Weighted clusters for the spin-1/2 ring-exchange model on the J₁–J₂ honeycomb lattice, J = (1, 0.6), K = 0.05

Spins 1/2 sit on the infinite J₁–J₂ honeycomb lattice. Its 2D cell has two sites (A1, A2), and A2(−1,0) is A2 shifted by (−1,0) cells. Each cell's nine bonds form two symmetry classes:
class 1, J₁ = 1: A1–A2, A1–A2(−1,0), A1–A2(0,−1) (first neighbours, making a connected net)
class 2, J₂ = 0.6: A1–A1(1,0), A1–A1(0,1), A1–A1(1,−1), A2–A2(1,0), A2–A2(0,1), A2–A2(1,−1) (second neighbours, making separate nets)
H = Σ J Sᵢ·Sⱼ + K Σ R counts each bond once, with K = 0.05 and ħ = 1. Each cell has a term R on the rings A1–A1(0,1)–A2(−1,1)–A2(−1,0), A1–A1(1,−1)–A2(1,−1)–A2 and A1–A1(1,0)–A2(1,−1)–A2(0,−1). It is the cyclic permutation of the four spins plus its inverse. Bound the ground-state energy per site, e.

Bounds are rounded outwards (lower ones down, upper ones up), and a tiny safety margin can shift even round values. Unless stated otherwise, gaps and percentages come from the printed numbers.

Let c₁, c₂ be the means of ⟨S·S⟩ over each class and r that of ⟨R⟩ over the rings. Then e = 1.5 c₁ + 1.8 c₂ + 0.075 r. One bond has S·S = −3/4, 1/4 at total spin 0, 1, with levels −0.75, 0.25 in class 1; −0.45, 0.15 in class 2. R lies between −2 and 2. Term by term, e ≥ −(3/2) × 0.75 − 3 × 0.45 − (3/2) × 0.1 = −2.6250.

Any state bounds e from above. These repeat a unit along the given cell vectors, perhaps with commuting or disjoint gates on top, so that interval arithmetic can evaluate them on the infinite lattice.
optimized unit | repeated by | e ≤
eight unentangled spins | (2,−2) (1,1) | −0.275 + 10⁻⁶
one 16-site cluster | (3,−2) (1,2) | −0.4477
one 14-site and one 10-site cluster joined by six 4-site gates | (4,−4) (1,2) | −0.4631

For Anderson's cluster bound, spread one cell's total couplings, 3 for c₁, 3.6 for c₂ and 0.15 for r, over the matching terms in a cluster, to make an operator W. Averaged over its symmetry copies, ⟨W⟩ = 2e in the ground state, so e ≥ λ/2 for its lowest eigenvalue λ. The weights can be tuned, and other terms added with weights that cancel over equivalent places, since neither changes that average. These are six of 47 clusters tried with tuned weights, each the best trade-off of bound and simplicity in its size range, except II, picked as a weaker contrast:
I, A1 with five of its nine neighbours: A1, A2, A2(−1,0), A2(0,−1), A1(−1,0), A1(0,−1)
II, a class-2 triangle with three of its 15 neighbours: A1, A1(1,0), A1(1,−1), A2, A2(0,−1), A2(1,−1)
III, A1 with seven of its nine neighbours: A1, A2, A2(−1,0), A2(0,−1), A1(−1,0), A1(0,−1), A1(1,−1), A1(−1,1)
IV, A1 with its nine neighbours and one further site: A1, A2, A2(−1,0), A2(0,−1), A1(−1,0), A1(0,−1), A2(−1,−1), A1(1,−1), A1(−1,1), A1(1,0), A1(0,1)
V, A1 with its nine neighbours and three further sites: A1, A2, A2(−1,0), A2(0,−1), A2(1,−1), A2(−1,1), A2(−1,−1), A1(1,0), A1(−1,0), A1(0,1), A1(0,−1), A1(1,−1), A1(−1,1)
VI, a class-1 bond with its twelve neighbours and two further sites: A1, A2, A1(1,0), A1(0,1), A2(−1,0), A2(0,−1), A1(1,1), A2(−1,−1), A1(1,−1), A1(−1,1), A2(1,−1), A2(−1,1), A1(−1,0), A1(0,−1), A2(1,0), A2(0,1)

The table has certified lower bounds on e, with the number of free weights in brackets. The gap is from a row's best bound to the best trial state's energy, relative to 0.4819, that state's depth below the infinite-temperature energy 0.01875.
cluster | sites | bonds by class | equal weights | tuned weights | added pair terms | added four-site terms | gap | seconds
I | 6 | 5+6 | −0.8705 | −0.7780 (5) | none free | −0.7570 (7) | 61% | 0.1
II | 6 | 6+6 | −0.9751 | none free | none free | none free | 106% | <0.1
III | 8 | 7+10 | −0.7681 | −0.6856 (8) | −0.6838 (10) | −0.6274 (43) | 34% | 0.4
IV | 11 | 11+17 | −0.7251 | −0.5921 (16) | −0.5896 (26) | not run | 26% | 0.9
V | 13 | 15+21 | −0.6588 | −0.5788 (7) | −0.5732 (11) | −0.5512 (158) | 18% | 45
VI | 16 | 19+28 | −0.6708 | −0.5673 (15) | −0.5611 (29) | not run | 20% | 36
On V, tuned weights close 41% of the gap from −0.6588, added pair terms 2.9% and added four-site terms 11%.

Number the sites of VI from 1 to 16. Each row's terms share its weight evenly.
for | terms | equal weight | mean in a ground state of that W | tuned weight
c₁ | 1–2 | 3/19 | 0.045 | 0.57
c₁ | 1–5, 1–6, 2–3, 2–4 | 12/19 | −0.257 | 1.54
c₁ | 3–11, 4–12, 5–10, 6–9 | 12/19 | 0.058 | 0.391
c₁ | 3–15, 4–16, 5–13, 6–14 | 12/19 | −0.218 | 0.467
c₁ | 7–15, 7–16, 8–13, 8–14 | 12/19 | −0.169 | 0.035
c₁ | 9–11, 10–12 | 6/19 | −0.635 | −0.003
c₂ | 1–3, 1–4, 2–5, 2–6 | 18/35 | −0.123 | 1.173
c₂ | 1–9, 1–10, 2–11, 2–12 | 18/35 | −0.093 | 0.678
c₂ | 1–13, 1–14, 2–15, 2–16 | 18/35 | −0.158 | 0.8
c₂ | 3–4, 5–6 | 9/35 | −0.090 | 0.383
c₂ | 3–7, 4–7, 5–8, 6–8 | 18/35 | −0.317 | 0.036
c₂ | 3–9, 4–10, 5–12, 6–11 | 18/35 | −0.130 | 0.127
c₂ | 9–14, 10–13, 11–15, 12–16 | 18/35 | −0.136 | 0.334
c₂ | 13–14, 15–16 | 9/35 | −0.379 | 0.069
r | 1–9–11–2, 10–1–2–12 | 0.025 | −0.916 | 0.063
r | 1–3–11–6, 1–4–12–5, 9–3–2–6, 10–4–2–5 | 0.05 | −0.431 | 0.043
r | 3–7–16–2, 4–7–15–2, 13–1–6–8, 14–1–5–8 | 0.05 | −1.561 | 0.044
r | 4–3–15–16, 13–14–6–5 | 0.025 | −1.671 | 0
Equal weights let c₁ be −0.635 on 9–11 but 0.058 on the equivalent 3–11. Tuning gives these two terms the weights −0.0015 and 0.098, and both means become −0.185 in a mixture of the tuned W's lowest states. For total Sᶻ = 0, 1, 2, 3, 4, W's lowest levels are −1.1347, −1.1226, −1.0979, −1.0531, −0.9929, and no other sector goes below the least of them. With these rounded weights, interval Cholesky factorization proves W ≥ −1.1348, so e ≥ −0.5674. The table's −0.5673 comes from a separate certificate, with the weights tuned to seven decimals.

That optimum still tells apart operators that the lattice makes equivalent. Added terms equalize the sets (a), (b) and (c) in turn, each the best of up to four tried, using nine of the 14 further free weights.
set | added terms | mean just before its turn | weight
(a) | S·S on 1–15, 1–16, 2–13, 2–14 | 0.080 | 0.265
(a) | S·S on 3–5, 4–6 | 0.085 | 0.08
(a) | S·S on 3–12, 4–11, 5–9, 6–10 | 0.055 | −0.022
(a) | S·S on 7–11, 7–12, 8–9, 8–10 | 0.063 | −0.173
(a) | S·S on 9–15, 10–16, 11–14, 12–13 | 0.013 | −0.15
(b) | S·S on 3–13, 4–14, 5–15, 6–16 | −0.032 | 0.081
(b) | S·S on 7–9, 7–10, 8–11, 8–12 | −0.095 | −0.093
(b) | S·S on 9–10, 11–12 | −0.044 | 0.012
(c) | S·S on 1–8, 2–7 | 0.094 | −0.142
(c) | S·S on 1–11, 1–12, 2–9, 2–10 | 0.115 | 0.013
(c) | S·S on 3–6, 4–5 | 0.115 | 0.028
(c) | S·S on 3–16, 4–15, 5–14, 6–13 | 0.123 | 0.101
The 18 earlier weights are now 0.663, 1.618, 0.333, 0.436, −0.023, −0.027, 1.271, 0.825, 0.912, 0.341, −0.068, 0.034, 0.241, 0.044, 0.05, 0.05, 0.047, 0.003. With this rounding, W ≥ −1.1232, so e ≥ −0.5616, a gain of 0.0058. With unrounded weights, the three steps bring 54%, 30% and 17% of the gain (101% in all, owing to rounding). The table's −0.5611 comes from a separate certificate, with all 29 free weights tuned to seven decimals.

The best lower bound is the table's entry for V with added four-site terms, whose certificate isn't printed. So −0.5512 ≤ e ≤ −0.4631, which is 0.1881 to 0.2762 below the unentangled state's −0.275. Diagonalizing 16 sites with periods (3,−2) (1,2) gives an uncertified −0.5205.
uncertified mean | optimum of cluster V | best trial state | difference × coefficient in e
c₁ | −0.1825 | −0.1905 | −0.0120
c₂ | −0.1234 | −0.0803 | 0.0776
r | −0.7355 | −0.4382 | 0.0223
The last column adds up to 0.0879, which differs from cluster V's gap of 0.0881 owing to rounding.

Retuning cluster V, without added terms, at other values of K gives these bounds, beside its uncertified means:
K | e ≥ | c₁ | c₂ | r
−0.55 | −1.4166 | −0.18 | −0.11 | 1.15
−0.35 | −1.0732 | −0.19 | −0.11 | 1.14
−0.15 | −0.7366 | −0.19 | −0.12 | 1.10
0.25 | −0.8487 | −0.18 | −0.12 | −0.95
0.45 | −1.1442 | −0.17 | −0.11 | −1.02
0.85 | −1.7748 | −0.15 | −0.10 | −1.07
Used as a trial state at another K, the original ground state has energy e + (1.5 r)(K − 0.05), which can't be below that row's bound. Since e ≤ −0.4631, K = 0.85 gives r ≥ (−1.7748 + 0.4631)/1.2 ≥ −1.094 and K = −0.15 gives r ≤ (−0.7366 + 0.4631)/(−0.3) ≤ 0.912.